A particle in a decomino

· A B ·
C D E F
G H I J

A to J are unit squares. Bound the lowest eigenvalue λ of the continuum −∇² in the lettered region, with ψ = 0 on its walls. Where is the coarse lower bound's slack?

Bounds are rounded outwards (lower ones down, upper ones up). Gaps come from the printed bounds.

Enlarging the region lowers λ, so the enclosing 4×3 box gives λ ≥ π²(1/16 + 1/9) ≥ 1.713. Rounding it into a disc of the same area 10 also lowers it (Faber–Krahn), so λ ≥ 2.4048²π/10 ≥ 1.816. Along a wall-to-wall chord of length ℓ, the kinetic energy is at least π²/ℓ² per unit probability. Summed over the axis-parallel chords through a point, 1/ℓ² is 1/16 + 1/9 = 25/144 in D, E, H and I; 1/16 + 1/4 = 5/16 in C, F, G and J; 1/9 + 1/4 = 13/36 in A and B. So λ ≥ 25π²/144 ≥ 1.713.

The inscribed 4×2 rectangle CDEFGHIJ gives λ ≤ 5π²/16 ≤ 3.085. A better trial state mixes the normalized ground states of two rectangles, each extended by zero: u₁ on CDEFGHIJ (4×2, level 3.085) and u₂ on ABDEHI (2×3, level 3.565). Where they overlap, (∫uᵢuⱼ, ∫∇uᵢ·∇uⱼ) is (0.687, 1.18) for u₁u₂. These are rounded to the safe side, and ψ = 10u₁ + 7u₂ has ∫ψ² ≥ 245.18 and ∫|∇ψ|² ≤ 648.385, so λ ≤ 2.645.

Hersch's method gives each shared edge its own number p, and adds p∫ψ² over that edge to the energy on one side and −p∫ψ² on the other, which changes nothing in total. Each square then separates into intervals with these Robin coefficients at their ends (∞ at walls), and λ is at least the lowest square's level. The table gives each interval's two coefficients and its ground state, with rounded constants and coordinates measured within the square, and adds up the exact levels, each rounded down.

square | x ends: ground state | y ends: ground state | level ≥
A | (∞, 0): sin(πx/2) | (−1.1, ∞): sinh(0.553(1−y)) | 2.467 − 0.307 = 2.160
B | (0, ∞): cos(πx/2) | (−1.1, ∞): sinh(0.553(1−y)) | 2.467 − 0.307 = 2.160
C | (∞, −1.3): sinh(0.978x) | (0.4, ∞): sin(1.79(1−y)) | −0.956 + 3.206 = 2.250
D | (1.3, 0): cos(0.943(1−x)) | (0.4, 1.1): cos(1.12y − 0.34) | 0.889 + 1.253 = 2.142
E | (0, 1.3): cos(0.943x) | (0.4, 1.1): cos(1.12y − 0.34) | 0.889 + 1.253 = 2.142
F | (−1.3, ∞): sinh(0.978(1−x)) | (0.4, ∞): sin(1.79(1−y)) | −0.956 + 3.206 = 2.250
G | (∞, −0.8): sin(0.759x) | (∞, −0.4): sin(1.26y) | 0.576 + 1.598 = 2.174
H | (0.8, 0): cos(0.791(1−x)) | (∞, −0.4): sin(1.26y) | 0.625 + 1.598 = 2.223
I | (0, 0.8): cos(0.791x) | (∞, −0.4): sin(1.26y) | 0.625 + 1.598 = 2.223
J | (−0.8, ∞): sin(0.759(1−x)) | (∞, −0.4): sin(1.26y) | 0.576 + 1.598 = 2.174

Hence λ ≥ 2.142, set by D and E. Subdividing tightens this. Each row below uses the optimal p on its grid for the lower bound, and Rayleigh–Ritz with piecewise biquadratic functions for the upper one. Graded parts grow as 1:3:5:… from both ends.

parts per side | numbers p | functions | lower | upper | gap/upper | time
1 | 13 | 27 | 2.173 | 2.324 | 6.5% | 6 ms
2 equal | 66 | 133 | 2.227 | 2.305 | 3.4% | 10 ms
4 equal | 292 | 585 | 2.261 | 2.299 | 1.7% | 30 ms
8 equal | 1224 | 2449 | 2.279 | 2.296 | 0.74% | 0.1 s
8 graded | 1224 | 2449 | 2.2860 | 2.2946 | 0.37% | 0.1 s
16 graded | 5008 | 10017 | 2.2918 | 2.2943 | 0.11% | 0.6 s

The certificate's 2.142 closes 68% of the gap between Faber–Krahn's 1.816 and the upper bound 2.2943.

With undivided squares, the best p makes all 10 levels equal, and their Lagrange multipliers act as probabilities. On the best trial state the 10 inequalities have a total slack of 2.2943 − 2.173 ≈ 0.12. The shares, uncertified, are:

square | multiplier | trial probability | slack
D, E (each) | 27.1% | 27.0% | 38.0%
H, I (each) | 11.6% | 12.8% | 0.6%
A, B (each) | 5.1% | 4.4% | 5.3%
C, F (each) | 3.6% | 3.3% | 5.6%
G, J (each) | 2.6% | 2.5% | 0.5%